Extinction rate of an epidemic with a latent stage

Each site of an infinite chain is empty (0) or holds a particle (exposed, E, or infectious, I). Strings of adjacent sites change as follows:
I → 0 at rate 1
E → I at rate 1
I0 → IE and 0I → EI at rate 0.5 each
IE → II and EI → II at rate 1.5 each
Bound the gap α above the empty state: the supremum of the rates at which the mean particle number decays exponentially from every finite start.

Bounds are rounded outwards (lower ones down, upper ones up). The percentage width comes from the printed bounds.

Let [w] count the occurrences of a pattern w, with * for any site, and let a prime denote the expected rate of change. Empty sites can be eliminated, as in [E0] = [E] − [EE] − [EI]. Then
[E]′ = −[E] + [I] − 2[EI] − 2[IE] − [II]
[I]′ = [E] − [I] + 1.5[EI] + 1.5[IE]
[EE]′ = −2[EE] + 0.5[E*I] − 2[EEI] − 0.5[EII] + 0.5[I*E] − 2[IEE] − 0.5[IIE]
[EI]′ = 0.5[I] + [EE] − 4[EI] − 0.5[II] + 1.5[EEI] + 0.5[I*I] − 2[IEI] − 0.5[III]
[IE]′ = 0.5[I] + [EE] − 4[IE] − 0.5[II] + 0.5[I*I] + 1.5[IEE] − 2[IEI] − 0.5[III]
[II]′ = 2.5[EI] + 2.5[IE] − 2[II] + 3[IEI]

Lower bounds. These equations need not close. It is enough to find a combination F, at least a multiple of the particle number, with F′ ≤ −γF in every finite configuration; then α ≥ γ.
- F = [E] + [I] has F′ = −0.5[EI] − 0.5[IE] − [II]. On the configurations E, I, EE, EI, IE, II, −F′/F is 0, 0, 0, 0.25, 0.25, 0.50. In general −F′ = 0.5[EI] + 0.5[IE] + [II] ≥ 0, which does not show decay.
- F = 30[E] + 23[I] − 14[EE] − 12[EI] − 13[IE] − 10[II] = 15[E] + 13[I] + 13[0E] + 10[0I] + 2[E0] + [EE] has F′ = −7[E] − 5.5[I] + 3[EE] − 2.5[EI] + 1.5[IE] + 2.5[II] − 7[E*I] + 10[EEI] + 7[EII] − 7[I*E] − 12.5[I*I] + 8.5[IEE] + 20[IEI] + 7[IIE] + 12.5[III]. On the configurations E, I, EE, EI, IE, II, −F′/F is 0.23, 0.24, 0.24, 0.37, 0.28, 0.24. In general −F′ − 0.21F = 0.12[I] + 0.27[0E] + 0.55[0I] + 0.43[E0] + 0.64[EE] + 0.15[II] + 6[0EI] + 7[E0I] + 3[EEI] + 7[I0E] + 12.5[I0I] + 1.5[IE0] ≥ 0, so α ≥ 0.21.

Upper bounds. Ending the process once its particles span more than 2 sites only speeds the decay. The shapes E, I, EE, EI, IE, II then have the generator G = [[−1,1,0,0,0,0], [0,−2,0,0.5,0.5,0], [0,0,−2,1,1,0], [1,0,0,−4,0,2.5], [1,0,0,0,−4,2.5], [0,2,0,0,0,−3]]. The vector f = (62, 24, 48, 33, 33, 20) has −Gf = (38, 15, 30, 20, 20, 12) ≤ 0.625f, so α ≤ 0.625. Widths 1, 2, 3, 5, 7 with f optimized give 1.00, 0.615, 0.445, 0.327, 0.297 (the last in 2 s).

An F with F′ ≥ −γF likewise gives α ≤ γ. Linear programs over the patterns up to each length, verified in integers, give:
length | α ≥ | α ≤ | seconds
1 | none | 1.00 | 0.2
2 | 0.234 | 0.507 | 0.2
3 | 0.277 | 0.372 | 0.3
4 | 0.283 | 0.322 | 0.7
5 | 0.284 | 0.303 | 7

So 0.284 ≤ α ≤ 0.297, a width of 4.4% of the upper bound. Of the lengths tried, 2 is the first to prove exponential extinction.